Gap of a valence-bond solid of spins 5/2 and 2

An infinite chain repeats the sites A, B, C, D, of spins 5/2, 2, 2, 5/2. H = Σhᵢ has P(7/2) + P(9/2) on AB, P(3) + P(4) on BC, P(7/2) + P(9/2) on CD and P(3) + P(4) + P(5) on DA, where P(J) projects two neighbours on total spin J. Bound the bulk gap Δ.

All bounds are rounded outwards (lower ones down, upper ones up). The percentage width comes from the printed bounds, as does the percentage after “at least”, which is rounded down.

The ground state Ω has n = 2, 2, 2, 3 spin-½ singlets on AB, BC, CD, DA, which caps J at 5/2, 2, 5/2, 2, and is unique by the AKLT argument. With x = Sᵢ·Sᵢ₊₁:
AB, CD: J = 1/2, 3/2, 5/2, 7/2, 9/2 has x = −7, −11/2, −3, 1/2, 5, so h = −(x + 7)(2x + 11)(x + 3)(6x − 35)/10080
BC: J = 0, 1, 2, 3, 4 has x = −6, −5, −3, 0, 4, so h = −(x + 6)(x + 5)(x + 3)(3x − 14)/1260
DA: J = 0, 1, 2, 3, 4, 5 has x = −35/4, −31/4, −23/4, −11/4, 5/4, 25/4, so h = (4x + 35)(4x + 31)(4x + 23)(48x² − 408x + 755)/12902400

Upper bounds. The single mode ΣuᵢSᵢᶻΩ is orthogonal to Ω. Sᵢᶻ raises a bond's total spin J by at most 1, so the bond costs K|uᵢ − uᵢ₊₁|², with K the product of the top J's probability, the mean squared matrix element and the first penalty. Correlations are ⟨SᵢᶻSⱼᶻ⟩ = (Sᵢ+1)(Sⱼ+1)/3 times −n/(n+2) for each bond between.
bond | J: probability | squared element | K | −n/(n+2)
AB | 1/2: 3/10, 3/2: 21/50, 5/2: 7/25 | 5/2 → 7/2: 6/7 | 6/25 | −1/2
BC | 0: 1/5, 1: 9/20, 2: 7/20 | 2 → 3: 4/5 | 7/25 | −1/2
CD | 1/2: 3/10, 3/2: 21/50, 5/2: 7/25 | 5/2 → 7/2: 6/7 | 6/25 | −1/2
DA | 0: 2/9, 1: 7/15, 2: 14/45 | 2 → 3: 27/20 | 21/50 | −3/5
For uᵢ = (−1)ⁱ a cell has energy 118/25 and squared norm 4541/111, so Δ ≤ 0.116. Optimizing a plane wave that alters Ω's matrix-product tensors on 1, 2, 3 sites (29, 145, 685 parameters, 3 s) gives Δ ≤ 0.115, 0.0852, 0.0816 at a phase per cell of 0. On 2 sites, waves with Sᶻ = 0, 1, 2 give 0.0852, 0.0852, 0.225.

On three sites the penalized spins of the two bonds overlap by 6j symbols. The lowest sectors of h₁ + h₂ with several states in which both bonds can be penalized:
sites | total spin | bond spins | overlaps | least nonzero level
ABC | 5/2 | 7/2,9/2 × 3,4 | [[22√7/105,8√5/105], [√35/42,1/42]] | 8575E⁴ − 34300E³ + 48391E² − 28182E + 5517 = 0, E = 0.4030
ABC | 7/2 | 7/2,9/2 × 3,4 | [[√210/21,√66/21], [√231/42,√15/42]] | 686E⁴ − 2744E³ + 3591E² − 1694E + 165 = 0, E = 0.1296
ABC | 9/2 | 7/2,9/2 × 3,4 | [[2√21/21,8√3/21], [√15/6,√105/42]] | (E − 2)(49E² − 98E + 44) = 0, E = (7 − √5)/7
CDA | 2 | 7/2,9/2 × 3,4 | [[22√7/105,8√5/105], [√35/42,1/42]] | 8575E⁴ − 34300E³ + 48391E² − 28182E + 5517 = 0, E = 0.4030
CDA | 3 | 7/2,9/2 × 3,4,5 | [[29√210/630,13√2/42,√33/63], [√2310/126,√22/42,√3/126]] | (E − 1)(48020E⁴ − 192080E³ + 249557E² − 114954E + 9900) = 0, E = 0.1104
CDA | 4 | 7/2,9/2 × 3,4,5 | [[√154/42,3√10/14,√35/21], [√770/42,3√2/14,√7/42]] | (E − 1)(E − 2)(196E² − 392E + 165) = 0, E = (14 − √31)/14
BCD has the same least levels as ABC.
DAB has the same least levels as CDA.
Over all sectors, listed or not, the nonzero levels are at least 0.1295 on ABC and BCD; 0.1103 on CDA and DAB. As H² ≥ Σ(hᵢ + hᵢ₊₁)² − Σhᵢ², and h² is at most its largest weight times h, H² ≥ γH holds with γ, set by DA, equal to 0.1103 + 0.1103 − 1, which is not positive.

Lower bounds. Let εₘ be the least nonzero level of m consecutive terms with open ends. Terms more than 1 apart commute, so their products are ≥ 0, and ‖h‖ ≤ 1. Squaring the block and adding its translates, as Knabe did, then gives Δ ≥ (mεₘ − 1)/(m − 1), which no length below makes positive. More flexibly, a semidefinite program makes Σᵢⱼhᵢhⱼ/(m − |i − j|) − γΣhᵢ/m + Y⊗1 − 1⊗Y ≥ 0 on the block, where Y acts on the excited states of m − 1 terms, within each total spin. Over all translates Y cancels and only distant products are missing, so H² ≥ γH and Δ ≥ γ.
m | largest matrix | εₘ ≥ | its total spin and sites | unknowns in Y | γ | seconds
2 | 5 | 0.1103 | 3, CDA | 9 | fails (≈ −0.76) | 0.09
3 | 20 | 0.1013 | 1, CDAB | 170 | fails (≈ −0.052) | 0.7
4 | 95 | 0.0976 | 3, BCDAB | 3356 | 0.0682 | 15
5 | 470 | 0.1003 | 1, BCDABC | – | not run | 3

What mattered at m = 4. Each version of that inequality is limited by a worst block state (uncertified), whose products at distance 0, 1, … add up to about the best γ, in units of its energy. With Y = 0 it has 16, 34, 34, 16% of its energy on successive terms (averaged over degenerate states), whereas Y forces equal shares, on average over where the block starts.
version | % of its energy in the leading parts of h | products by distance | γ
Y = 0 | DA(3): 33, AB(7/2): 22, CD(7/2): 22, BC(3): 11, the rest: 12 | 1.000, −1.304, 0.169, 0.005 | none
no products beyond distance 1 | DA(3): 21, AB(7/2): 21, CD(7/2): 21, BC(3): 19, the rest: 18 | 1.000, −1.263 | none
full | DA(3): 25, AB(7/2): 23, CD(7/2): 23, BC(3): 19, the rest: 10 | 1.0000, −1.1030, 0.1657, 0.0056 | 0.0682

So 0.0682 ≤ Δ ≤ 0.0816, a width of 16% of the upper bound. The bound from the best explicit u above is too high by at least 42%.